Testing nine moments of two boson modes

The a are boson annihilation operators. Does any state have these means?
  (a) ⟨a₁⟩ = 0.2, ⟨a₂⟩ = −0.3, ⟨a₂²⟩ = 0, ⟨a₁†a₁⟩ = 0.7, ⟨a₂†a₁⟩ = 0, ⟨a₂†a₂⟩ = 0.9, ⟨a₂†a₂²⟩ = −0.4, ⟨a₂†²a₁⟩ = −0.2, ⟨a₂†²a₂²⟩ = 0.2
  (b) ⟨a₁⟩ = 0.3, ⟨a₂⟩ = 0.35, ⟨a₂²⟩ = −0.4, ⟨a₁†a₁⟩ = 0.7, ⟨a₂†a₁⟩ = 0, ⟨a₂†a₂⟩ = 0.75, ⟨a₂†a₂²⟩ = 0.2, ⟨a₂†²a₁⟩ = −0.3, ⟨a₂†²a₂²⟩ = 0.3
  (c) ⟨a₁⟩ = 0.6, ⟨a₂⟩ = −0.2, ⟨a₂²⟩ = −0.2, ⟨a₁†a₁⟩ = 0.8, ⟨a₂†a₁⟩ = 0.2, ⟨a₂†a₂⟩ = 0.3, ⟨a₂†a₂²⟩ = 0, ⟨a₂†²a₁⟩ = −0.4, ⟨a₂†²a₂²⟩ = 0.4
  (d) ⟨a₁⟩ = 0.24, ⟨a₂⟩ = −0.48, ⟨a₂²⟩ = 0.32, ⟨a₁†a₁⟩ = 0.1, ⟨a₂†a₁⟩ = −0.08, ⟨a₂†a₂⟩ = 0.32, ⟨a₂†a₂²⟩ = 0.04, ⟨a₂†²a₁⟩ = 0.08, ⟨a₂†²a₂²⟩ = 0.16

(a) For A = x₁ + x₂·a₁ + x₃·a₂ + x₄·a₂² with real x, every state has ⟨A†A⟩ = xᵀMx ≥ 0. Here Mᵢⱼ is the real part of ⟨Oᵢ†Oⱼ⟩, for the operators O in A. The given means are real, so the adjoint of each operator has the same mean:
  M₁₁ = 1; M₁₂ = ⟨a₁⟩; M₁₃ = ⟨a₂⟩; M₁₄ = ⟨a₂²⟩
  M₂₂ = ⟨a₁†a₁⟩; M₂₃ = ⟨a₂†a₁⟩; M₂₄ = ⟨a₂†²a₁⟩
  M₃₃ = ⟨a₂†a₂⟩; M₃₄ = ⟨a₂†a₂²⟩
  M₄₄ = ⟨a₂†²a₂²⟩
With the given numbers, M = [[1, 0.2, −0.3, 0], [0.2, 0.7, 0, −0.2], [−0.3, 0, 0.9, −0.4], [0, −0.2, −0.4, 0.2]]. No principal 2 × 2 minor is negative. Completing squares,
  10xᵀMx = 2(−x₂ − 2x₃ + x₄)² + (−3x₁ − 4x₂ + x₃)² + (x₁ − 10x₂)² − 111x₂².

The squared forms are independent, so a negative coefficient makes xᵀMx negative for some x, and no state has these means. For example, A = a₁ + a₂ + 3a₂² demands 2⟨a₂†a₁⟩ + ⟨a₁†a₁⟩ + ⟨a₂†a₂⟩ + 6⟨a₂†²a₁⟩ + 6⟨a₂†a₂²⟩ + 9⟨a₂†²a₂²⟩ ≥ 0, but 0.7 + 0.9 + 6·(−0.2) + 6·(−0.4) + 9·0.2 = −0.2.

(b) With the given numbers, M = [[1, 0.3, 0.35, −0.4], [0.3, 0.7, 0, −0.3], [0.35, 0, 0.75, 0.2], [−0.4, −0.3, 0.2, 0.3]]. Completing squares,
  20xᵀMx = (2/7)(3x₁ + 7x₂ − 3x₄)² + (1/42)(−19x₁ + 14x₃ + 12x₄)² + (1/93)(40x₁ + 31x₃)² − (519/62)x₁².

No state has these means: A = 1 − a₂ + 2a₂² demands 1 − 2⟨a₂⟩ + 4⟨a₂²⟩ + ⟨a₂†a₂⟩ − 4⟨a₂†a₂²⟩ + 4⟨a₂†²a₂²⟩ ≥ 0, but 1 − 2·0.35 + 4·(−0.4) + 0.75 − 4·0.2 + 4·0.3 = −0.15.

(c) With the given numbers, M = [[1, 0.6, −0.2, −0.2], [0.6, 0.8, 0.2, −0.4], [−0.2, 0.2, 0.3, 0], [−0.2, −0.4, 0, 0.4]]. Completing squares,
  10xᵀMx = (−x₁ − 2x₂ + 2x₄)² + (2x₁ + 2x₂ + x₃)² + 2(−2x₁ + x₃)² − 3x₁².

No state has these means: A = 1 − 2a₁ + 2a₂ − a₂² demands 1 − 4⟨a₁⟩ + 4⟨a₂⟩ − 8⟨a₂†a₁⟩ + 4⟨a₁†a₁⟩ − 2⟨a₂²⟩ + 4⟨a₂†a₂⟩ + 4⟨a₂†²a₁⟩ − 4⟨a₂†a₂²⟩ + ⟨a₂†²a₂²⟩ ≥ 0, but 1 − 4·0.6 + 4·(−0.2) − 8·0.2 + 4·0.8 − 2·(−0.2) + 4·0.3 + 4·(−0.4) + 0.4 = −0.2.

(d) With the given numbers, M = [[1, 0.24, −0.48, 0.32], [0.24, 0.1, −0.08, 0.08], [−0.48, −0.08, 0.32, 0.04], [0.32, 0.08, 0.04, 0.16]]. Completing squares,
  50xᵀMx = (1/2)(8x₁ + 2x₂ + x₃ + 4x₄)² + (1/3)(4x₁ + 3x₂ − 5x₃)² + (2/57)(19x₁ − 32x₃)² − (1093/38)x₃².

No state has these means: A = 1 + a₂ − a₂² demands 1 + 2⟨a₂⟩ − 2⟨a₂²⟩ + ⟨a₂†a₂⟩ − 2⟨a₂†a₂²⟩ + ⟨a₂†²a₂²⟩ ≥ 0, but 1 + 2·(−0.48) − 2·0.32 + 0.32 − 2·0.04 + 0.16 = −0.2.